BeC₄²⁷⁺ as a trigonal bipyramid: a two-sided bound from Temple's inequality, with the next level bounded by Sturmians

An electron moves around these fixed nuclei, with positions (x, y, z) in bohr:
  1: charge 4 at (0.189, 0, 0)
  2: charge 6 at (−0.054, 0.14, 0)
  3: charge 6 at (−0.054, −0.14, 0)
  4: charge 6 at (0.027, 0, 0.23)
  5: charge 6 at (0.027, 0, −0.23)
E is the ground-state energy. In atomic units, without the constant repulsion between the nuclei, H = −∇²/2 + V, where V is the sum over the nuclei of −(charge)/(distance from the nucleus). Write Δ for ∇².
A variational calculation with many Gaussians gives E ≈ −107.36 (computed). It guides the search, but the proof does not rely on it. The task is to bound E from both sides, without a basis set. Proved bounds are rounded outwards at each step, and the window comes from the printed bounds.

Let E₁ be the next level among states that are even in y and z, as the lowest one is. On these states (H − E)(H − E₁) ≥ 0, as no level lies between. For a trial state with mean ⟨H⟩ < E₁ and variance σ² = ⟨H²⟩ − ⟨H⟩², that gives
  ⟨H⟩ − σ²/(E₁ − ⟨H⟩) ≤ E ≤ ⟨H⟩ (Temple's inequality).
E₁ may be replaced by a proved lower bound that is still above ⟨H⟩, but not by a variational estimate, which is too high. So first bound E₁ from below.

Let T = (k² − ∇²)/2. By the Birman–Schwinger principle, H has as many levels below −k²/2 as −kT⁻¹V has eigenvalues above k. For one nucleus of charge Z, that operator's eigenvalues are Z/n, and its eigenfunctions are the Sturmians of shell n, which are hydrogen-like orbitals that all have the exponent k. Keep the shells n ≤ N on each nucleus, and raise its other eigenvalues to Z/(N + 1). In the inner product ⟨f|T|g⟩, that gives
  −kT⁻¹V ≤ C + F,
where the number C is the sum of Z/(N + 1) over the nuclei, and F is the sum of Z(1/n − 1/(N + 1)) times the projection on each shell that is kept. F has finite rank, so its eigenvalues are those of a small matrix of the Sturmians' overlaps. These are polynomials times exponentials, such as (1 + kR) exp(−kR) for two 1s Sturmians a distance R apart. If C plus F's second largest eigenvalue on these states is at most k, then E₁ ≥ −k²/2. Each step tries one more shell on each group of nuclei, up to N = 3, and keeps the best if it gains enough. Here are the smallest such k, rounded up, as shells are added, where N is listed for the groups of nuclei {1}, {2, 3} and {4, 5}:
  N | size of the matrix | C | k | F's two largest eigenvalues | −k²/2, rounded down
  1, 1, 1 | 3 | 14.000 | 16.8 | 3.440, 2.771 | −141.12
  2, 1, 1 | 5 | 13.333 | 16.1 | 3.683, 2.738 | −129.61
  1, 2, 1 | 6 | 12.000 | 15.1 | 4.760, 3.037 | −114.01 (kept)
  1, 1, 2 | 6 | 12.000 | 15.3 | 4.416, 3.242 | −117.05
  2, 2, 1 | 8 | 11.333 | 14.5 | 5.154, 3.123 | −105.13
  1, 3, 1 | 12 | 11.000 | 14.5 | 5.740, 3.463 | −105.13
  1, 2, 2 | 9 | 10.000 | 13.6 | 6.022, 3.600 | −92.48 (kept)
  2, 2, 2 | 11 | 9.333 | 12.9 | 6.740, 3.564 | −83.21 (kept)
  1, 3, 2 | 15 | 9.000 | 13 | 7.220, 3.975 | −84.50
  1, 2, 3 | 15 | 9.000 | 13 | 7.119, 3.990 | −84.50
  3, 2, 2 | 15 | 9.000 | 12.7 | 7.156, 3.640 | −80.65
  2, 3, 2 | 17 | 8.333 | 12.4 | 7.967, 4.045 | −76.88 (kept)
  2, 2, 3 | 17 | 8.333 | 12.4 | 7.885, 3.971 | −76.88
  3, 3, 2 | 21 | 8.000 | 12.3 | 8.339, 4.207 | −75.65
  2, 3, 3 | 23 | 7.333 | 12 | 9.099, 4.565 | −72.00 (kept)
One more step, not shown, raises the bound by less than 5% of its distance from the computed E, so it is not kept. At k = 12, the condition was verified in interval arithmetic, which proves E₁ ≥ −72.

Terms that are alike share a coefficient, and are written as sums:
  Σ is over all the nuclei
  Σ_A is over nucleus 1
  Σ_B is over nuclei 2 and 3
  Σ_C is over nuclei 4 and 5
  Σ_K is over the pairs (1, 2) and (1, 3), 0.28 apart
  Σ_L is over the pairs (1, 4) and (1, 5), 0.28 apart
  Σ_M is over the pair (2, 3), 0.28 apart
  Σ_N is over the pairs (2, 4), (2, 5), (3, 4) and (3, 5), 0.28 apart
Inside a sum, a is the electron's distance from the first nucleus and b from the second. So |∇a| = 1 and Δa = 2/a, and c = ∇a·∇b is the cosine of the angle between the directions to the two nuclei. Also r² = x² + y² + z².

Now take ψ = P, with P a combination of Slater-like functions, so that Hψ = VP − ΔP/2. The variance is the mean square of Hψ/ψ − ⟨H⟩, the deviation of the local energy. The tables of regions show where that is large, but do not steer the search. Each round scans a fixed list of functions, with exponents and constants sized from the variational calculation, skipping any that are nearly combinations of those in use. Of the candidates that do not raise ⟨H⟩ too far, it keeps the one that gives the least σ². The others shown are sampled afterwards, favouring a low σ² or ⟨H⟩ but leaving out near-ties with the one kept. These rounds are only computed, and the last state is then treated rigorously.

Using the computed E, draw an exponent at random near 0.9√(−2E), and round it. Start with equal orbitals on all the nuclei, P = Σ(exp(−14a)).
Then ⟨H⟩ ≈ −92.1 and σ² ≈ 8300. Temple's correction is about 8300/20 ≈ 420.

Round 1. The variance comes from these regions:
  region | probability | share of σ² | mean deviation there
  within 0.1 of nucleus 1 | 9% | 27% | 70
  within 0.1 of nucleus 2 or 3 | 18% | 29% | 35
  within 0.1 of nucleus 4 or 5 | 17% | 32% | 50
  in between | 55% | 12% | −38
  over 0.3 from every nucleus | 1% | under 0.5% | −29
Some of the candidates have these Laplacians:
  f = Σ_M((a + b) exp(−7a − 7b)), Δf = Σ_M((2/a + 2/b − 56 − 14a/b − 14b/a + 98a + 98b − 28c + 98ac + 98bc) exp(−7a − 7b)).
  f = Σ_A(exp(−14a)), Δf = Σ_A((196 − 28/a) exp(−14a)).
  f = Σ_C(a² exp(−14a)), Δf = Σ_C((6 − 84a + 196a²) exp(−14a)).
  f = exp(−14√(0.1 + r²)), Δf = (196r²/(0.1 + r²) + 14r²/((0.1 + r²)√(0.1 + r²)) − 42/√(0.1 + r²)) exp(−14√(0.1 + r²)).
With the coefficients that minimize σ² for each of the 90 candidates, the results include:
  function | its coefficient | ⟨H⟩ | σ²
  Σ_M((a + b) exp(−7a − 7b)) | 87 | −104.82 | 165
  Σ_A(exp(−14a)) | −0.46 | −92.19 | 7890
  Σ_C(a² exp(−14a)) | 170 | −95.53 | 1060
  exp(−14√(0.1 + r²)) | 190 | −106.86 | 116
Keep exp(−14√(0.1 + r²)). Rounded, P = Σ(exp(−14a)) + 200 exp(−14√(0.1 + r²)).
Then ⟨H⟩ ≈ −106.8 and σ² ≈ 120. Temple's correction is about 120/35 ≈ 3.4.

Round 2. The variance comes from these regions:
  region | probability | share of σ² | mean deviation there
  within 0.1 of nucleus 1 | 5% | 19% | 7
  within 0.1 of nucleus 2 or 3 | 14% | 42% | −14
  within 0.1 of nucleus 4 or 5 | 7% | 17% | −11
  in between | 73% | 21% | 3
  over 0.3 from every nucleus | 1% | 1% | 7
Some of the candidates have these Laplacians:
  f = Σ_N(exp(−14a)/(0.2 + b)), Δf = Σ_N((−28/(a(0.2 + b)) + 196/(0.2 + b) − 2/(b(0.2 + b)²) + 28c/(0.2 + b)² + 2/(0.2 + b)³) exp(−14a)).
  f = Σ_C(a³ exp(−14a)), Δf = Σ_C((12a − 112a² + 196a³) exp(−14a)).
  f = Σ_K(exp(−2.8a − 11.2b)), Δf = Σ_K((−5.6/a − 22.4/b + 7.84(17 + 8c)) exp(−2.8a − 11.2b)).
  f = exp(−20√(0.1 + r²)), Δf = (400r²/(0.1 + r²) + 20r²/((0.1 + r²)√(0.1 + r²)) − 60/√(0.1 + r²)) exp(−20√(0.1 + r²)).
  f = Σ_M(exp(−20a − 20b)), Δf = Σ_M((−40/a − 40/b + 800 + 800c) exp(−20a − 20b)).
  f = Σ_N(exp(−10a − 10b)), Δf = Σ_N((−20/a − 20/b + 200 + 200c) exp(−10a − 10b)).
With the coefficients that minimize σ² for each of the 89 candidates, the results include:
  function | its coefficient | ⟨H⟩ | σ²
  Σ_N(exp(−14a)/(0.2 + b)) | 0.22 | −106.96 | 60.1
  Σ_C(a³ exp(−14a)) | −52 | −106.92 | 113
  Σ_K(exp(−2.8a − 11.2b)) | 2.4 | −106.93 | 58.3
  exp(−20√(0.1 + r²)) | no gain (meaning under about 1%)
  Σ_M(exp(−20a − 20b)) | 39 | −106.87 | 103
  Σ_N(exp(−10a − 10b)) | 5.9 | −107.13 | 66.0
Keep Σ_K(exp(−2.8a − 11.2b)). Rounded, P = Σ(exp(−14a)) + 240 exp(−14√(0.1 + r²)) + 2.4 Σ_K(exp(−2.8a − 11.2b)).
Then ⟨H⟩ ≈ −106.9 and σ² ≈ 58. Temple's correction is about 58/35 ≈ 1.7.

Round 3. The variance comes from these regions:
  region | probability | share of σ² | mean deviation there
  within 0.1 of nucleus 1 | 5% | 11% | 2
  within 0.1 of nucleus 2 or 3 | 17% | 12% | −4
  within 0.1 of nucleus 4 or 5 | 5% | 42% | −19
  in between | 72% | 34% | 2
  over 0.3 from every nucleus | 1% | 1% | 6
Some of the candidates have these Laplacians:
  f = Σ_N(ab exp(−7a − 7b)), Δf = Σ_N((2a/b + 2b/a − 14a(2 + c) − 14b(2 + c) + 2c + 98ab(1 + c)) exp(−7a − 7b)).
  f = Σ_K(a exp(−14b)), Δf = Σ_K((2/a − 28a/b + 196a − 28c) exp(−14b)).
  f = Σ_K(exp(−20a − 20b)), Δf = Σ_K((−40/a − 40/b + 800 + 800c) exp(−20a − 20b)).
  f = Σ_N(exp(−14b)/(0.2 + a)), Δf = Σ_N((−28/(b(0.2 + a)) + 196/(0.2 + a) − 2/(a(0.2 + a)²) + 28c/(0.2 + a)² + 2/(0.2 + a)³) exp(−14b)).
With the coefficients that minimize σ² for each of the 88 candidates, the results include:
  function | its coefficient | ⟨H⟩ | σ²
  Σ_N(ab exp(−7a − 7b)) | −20 | −106.94 | 54.7
  Σ_K(a exp(−14b)) | no gain
  Σ_N(exp(−10a − 10b)) | 5.7 | −107.15 | 30.8
  Σ_K(exp(−20a − 20b)) | −20 | −106.97 | 53.2
  Σ_N(exp(−14b)/(0.2 + a)) | 0.18 | −107.06 | 45.5
  Σ_N(exp(−14a)/(0.2 + b)) | no gain
Keep Σ_N(exp(−10a − 10b)). Rounded, P = Σ(exp(−14a)) + 280 exp(−14√(0.1 + r²)) + 2.5 Σ_K(exp(−2.8a − 11.2b)) + 6 Σ_N(exp(−10a − 10b)).
Then ⟨H⟩ ≈ −107.16 and σ² ≈ 31. Temple's correction is about 31/35 ≈ 0.89.

Round 4. The variance comes from these regions:
  region | probability | share of σ² | mean deviation there
  within 0.1 of nucleus 1 | 4% | 9% | −5
  within 0.1 of nucleus 2 or 3 | 17% | 20% | −2
  within 0.1 of nucleus 4 or 5 | 7% | 31% | −8
  in between | 71% | 39% | 1.4
  over 0.3 from every nucleus | 1% | 1% | 5
Some of the candidates have these Laplacians:
  f = Σ_L(ab exp(−10a − 10b)), Δf = Σ_L((2a/b + 2b/a − 20a(2 + c) − 20b(2 + c) + 2c + 200ab(1 + c)) exp(−10a − 10b)).
  f = Σ_K(b exp(−14a)), Δf = Σ_K((2/b − 28b/a + 196b − 28c) exp(−14a)).
  f = Σ_L(exp(−20a − 20b)), Δf = Σ_L((−40/a − 40/b + 800 + 800c) exp(−20a − 20b)).
  f = Σ_N(exp(−20a − 20b)), Δf = Σ_N((−40/a − 40/b + 800 + 800c) exp(−20a − 20b)).
With the coefficients that minimize σ² for each of the 87 candidates, the results include:
  function | its coefficient | ⟨H⟩ | σ²
  Σ_L(ab exp(−10a − 10b)) | 120 | −107.25 | 24.5
  Σ_K(b exp(−14a)) | −0.22 | −107.16 | 30.4
  Σ_L(exp(−20a − 20b)) | no gain
  Σ_N(exp(−20a − 20b)) | −51 | −107.21 | 20.7
Keep Σ_N(exp(−20a − 20b)). Rounded, P = Σ(exp(−14a)) + 260 exp(−14√(0.1 + r²)) + 2.4 Σ_K(exp(−2.8a − 11.2b)) + 11 Σ_N(exp(−10a − 10b)) − 50 Σ_N(exp(−20a − 20b)).
Then ⟨H⟩ ≈ −107.21 and σ² ≈ 21. Temple's correction is about 21/35 ≈ 0.60.

Round 5. The variance comes from these regions:
  region | probability | share of σ² | mean deviation there
  within 0.1 of nucleus 1 | 4% | 19% | −7
  within 0.1 of nucleus 2 or 3 | 17% | 11% | −1.1
  within 0.1 of nucleus 4 or 5 | 7% | 16% | −4
  in between | 71% | 53% | 1.0
  over 0.3 from every nucleus | 1% | 1% | 2.7
Some of the candidates have these Laplacians:
  f = Σ_B(exp(−40a)), Δf = Σ_B((1600 − 80/a) exp(−40a)).
  f = Σ_C(a² exp(−20a)), Δf = Σ_C((6 − 120a + 400a²) exp(−20a)).
  f = Σ_L(exp(−7a − 7b)), Δf = Σ_L((−14/a − 14/b + 98 + 98c) exp(−7a − 7b)).
  f = Σ_L((a + b) exp(−7a − 7b)), Δf = Σ_L((2/a + 2/b − 56 − 14a/b − 14b/a + 98a + 98b − 28c + 98ac + 98bc) exp(−7a − 7b)).
  f = x exp(−14√(0.03 + r²))/(0.03 + r²), Δf = (−70x/((0.03 + r²)√(0.03 + r²)) − 10x/(0.03 + r²)² + 196r²x/(0.03 + r²)² + 70r²x/((0.03 + r²)²√(0.03 + r²)) + 8r²x/(0.03 + r²)³) exp(−14√(0.03 + r²)).
With the coefficients that minimize σ² for each of the 86 candidates, the results include:
  function | its coefficient | ⟨H⟩ | σ²
  Σ_B(exp(−40a)) | −0.081 | −107.20 | 19.8
  Σ_C(a² exp(−20a)) | 38 | −107.25 | 19.0
  Σ_L(exp(−7a − 7b)) | 3.3 | −107.27 | 14.1
  Σ_L((a + b) exp(−7a − 7b)) | 10 | −107.29 | 13.6
  x exp(−14√(0.03 + r²))/(0.03 + r²) | no gain
  Σ_L(ab exp(−10a − 10b)) | 120 | −107.31 | 15.1
Keep Σ_L((a + b) exp(−7a − 7b)). Rounded, P = Σ(exp(−14a)) + 250 exp(−14√(0.1 + r²)) + 3 Σ_K(exp(−2.8a − 11.2b)) + 13 Σ_N(exp(−10a − 10b)) − 60 Σ_N(exp(−20a − 20b)) + 10 Σ_L((a + b) exp(−7a − 7b)).
Then ⟨H⟩ ≈ −107.29 and σ² ≈ 14. Temple's correction is about 14/35 ≈ 0.40.
One more round still finds a gain, but only five rounds were planned, so stop here.

For the last state kept, integration with interval arithmetic on boxes, with separate bounds at the nuclei and far away, gives −107.318 ≤ ⟨H⟩ ≤ −107.264 and σ² ≤ 13.8. Temple's correction is at most 13.8/35.2 ≤ 0.393, which proves −107.711 ≤ E ≤ −107.264, a window of 0.45.